Two qubits with XX coupling, and two modes with anisotropic and quadrature coupling

With Pauli matrices X, Y, Z and untruncated oscillators a and b, in units of a's quantum,
H = 0.25Z₁ + 0.5Z₂ + X₁X₂ + a†a + 0.5b†b + [(0.3(X₁ + X₂) − 0.15i(Y₁ + Y₂))a† + h.c.] + [0.4i(Y₁ + Y₂)b† + h.c.].
Bound the ground energy E from below, by sums of squares and by constraints on the ground state's moments.

Bounds are rounded outwards (lower ones down, upper ones up). Gaps and percentages come from the printed numbers, unless stated otherwise.

H is real and commutes with Z₁Z₂(−1)^(a†a + b†b). A Ritz state with up to 16 quanta gives E ≤ −1.7288381, which is S ≈ 0.479 below the uncoupled level at −1.250. Dropping the squares A†A with A = 0.3(X₁ + X₂) − 0.15i(Y₁ + Y₂) + a and 0.5A†A with A = 0.8i(Y₁ + Y₂) + b leaves −0.865 + 0.16Z₁ + 0.41Z₂ + 0.82X₁X₂ − 0.685Y₁Y₂, so E ≥ −2.4744, a gap of 1.6 S.

Any other squares A†A may be dropped too, if what remains acts on the qubits alone. Letting A combine a, a†, b, b† and qubit operators of the same symmetry gives −1.8845, closing 79% of that gap. Further terms in A, the best pair first, with the runners-up in brackets:
Z₁Z₂b and Z₁Z₂b†: −1.7989, 91% closed (in their place, the pair with X₁X₂b would reach about −1.8016 and that with Z₁b −1.8346).
X₁X₂a and X₁X₂a†: −1.7807, 93% closed (in their place, the pair with Z₁a would reach about −1.7811 and that with Z₂a −1.7820).

Pruned and rounded, such a certificate is H = R + Σ Qᵢⱼvᵢ†vⱼ, with Q positive semidefinite and given by its lower triangle:
v = (X₁, iY₁, X₂, iY₂, X₁Z₂, iZ₁Y₂, a, a†, b, b†),
Q = [0.223; −0.016, 0.365; 0.106, −0.124, 0.126; −0.118, 0.307, −0.168, 0.411; 0.027, 0.193, −0.076, 0.238, 0.196; −0.151, −0.041, −0.029, 0.054, −0.042, 0.139; 0.267, −0.159, 0.295, −0.168, −0.009, −0.031, 0.99; 0.033, −0.009, 0.005, −0.018, 0.009, −0.031, 0, 0.01; −0.016, 0.334, −0.06, 0.243, 0.125, −0.002, 0.007, −0.027, 0.389; 0.016, −0.066, 0.06, −0.157, −0.125, −0.002, 0.027, −0.007, 0, 0.111].
Expanding reproduces H's terms with oscillators, for example:
X₁a: 0.267 + 0.033 = 0.3
iY₁a: 0.159 − 0.009 = 0.15
X₂a: 0.295 + 0.005 = 0.3
iY₂a: 0.168 − 0.018 = 0.15
iY₁b: −0.334 − 0.066 = −0.4
iY₂b: −0.243 − 0.157 = −0.4
a†a: 0.99 + 0.01 = 1
b†b: 0.389 + 0.111 = 0.5
X₁b: −0.016 + 0.016 = 0
X₂b: −0.06 + 0.06 = 0
What remains is R = −1.581 + 0.11(Z₁ + Z₂) + 0.312(X₁X₂ − Y₁Y₂) + 0.328Z₁Z₂, whose lowest eigenvalue gives E ≥ −1.915. This short version closes 75% of the first gap.

Allowing every A that is linear in the oscillators is the same as minimizing ⟨H⟩ over moments of degree 2 with all ⟨A†A⟩ ≥ 0, and gives −1.7768. An eigenstate also has ⟨[H, O]⟩ = 0, which that optimum violates. Of the most violated cases, these four gain most, with shares from unrounded bounds:
[H, iY₁b] = 0.4 + 0.4Y₁Y₂ + 0.5X₁b − 0.5iY₁b − 2Z₁X₂b − 0.6(Z₁ab + Z₁a†b) has the mean −0.12. Imposed alone, it closes 39% of what is left.
[H, iY₂b] = 0.4 + 0.4Y₁Y₂ + X₂b − 0.5iY₂b − 2X₁Z₂b − 0.6(Z₂ab + Z₂a†b) has the mean −0.11. Imposed alone, it closes 31% of what is left.
[H, iY₁Z₂b] = 0.4Z₂ − 0.4iY₁X₂ + 0.5X₁Z₂b − 0.5iY₁Z₂b − 0.3i(Y₁X₂ab − Y₁X₂a†b) + 0.6(Y₁Y₂ab + Y₁Y₂a†b − Z₁Z₂ab − Z₁Z₂a†b) + 0.8i(Y₁X₂b² − Y₁X₂b†b) has the mean 0.062. Imposed alone, it closes 4.4% of what is left.
[H, iZ₁Y₂b] = 0.4Z₁ − 0.4iX₁Y₂ + Z₁X₂b − 0.5iZ₁Y₂b − 0.3i(X₁Y₂ab − X₁Y₂a†b) + 0.6(Y₁Y₂ab + Y₁Y₂a†b − Z₁Z₂ab − Z₁Z₂a†b) + 0.8i(X₁Y₂b² − X₁Y₂b†b) has the mean 0.037. Imposed alone, it closes 1.4% of what is left.
A ground state has ⟨O†[H, O]⟩ ≥ 0 as well, since O cannot lower its energy. The cases that limit the fourth moments are
O = a²: ⟨0.6(X₁a†²a + X₂a†²a) − 0.3i(Y₁a†²a + Y₂a†²a) + 2a†²a²⟩ ≤ 0.
O = ab: ⟨0.4i(Y₁a†b†a + Y₂a†b†a) + 0.3(X₁a†b†b + X₂a†b†b) − 0.15i(Y₁a†b†b + Y₂a†b†b) + 1.5a†b†ab⟩ ≤ 0.
O = b²: ⟨0.8i(Y₁b†²b + Y₂b†²b) + b†²b²⟩ ≤ 0.

In the table O runs over the products whose commutator fits the degree, and ⟨Oᵢ†[H, Oⱼ]⟩ is a positive matrix.
constraints | moments | lower bound | gap/S | time
degree 2: squares | 65 | −1.7768 | 0.10 | 20 ms
and [H, O] | 65 | −1.7339 | 0.011 | 30 ms
and O†[H, O] | 65 | −1.7338 | 0.010 | 40 ms
degree 4: squares alone | 291 | −1.7768 | 0.10 | 0.3 s
and O†[H, O] for O = a², ab, b² | 291 | −1.7393 | 0.022 | 0.2 s
and [H, O] | 291 | −1.72979 | 0.0020 | 0.3 s
and O†[H, O] | 291 | −1.7288394 | 2.7e-6 | 0.8 s
Squares of degree 4 alone gain nothing, as their quartic terms cannot cancel. The solver's residuals are bounded with the ground state's ‖aᵏψ‖ ≤ 0.9ᵏ and ‖bᵏψ‖ ≤ 1.6ᵏ, which follow from taking those powers for O. Maximizing ⟨H⟩ under the last row's constraints gives E ≤ −1.7207 with no trial state.

With ⟨H⟩ held below the Ritz bound, the sixth row encloses these moments of the equal mixture of ground states:
moment | first row's optimum (uncertified) | proved
⟨Z₁⟩ | −0.232 | [−0.25, −0.22]
⟨Z₂⟩ | −0.353 | [−0.388, −0.381]
⟨X₁X₂⟩ | −0.432 | [−0.44, −0.42]
⟨X₁a⟩ | −0.023 | [−0.033, −0.028]
⟨iY₁a⟩ | −0.218 | [−0.208, −0.199]
⟨X₂a⟩ | −0.028 | [−0.024, −0.021]
⟨iY₂a⟩ | −0.201 | [−0.189, −0.180]
⟨iY₁b⟩ | 1.193 | [1.09, 1.15]
⟨iY₂b⟩ | 1.137 | [1.03, 1.09]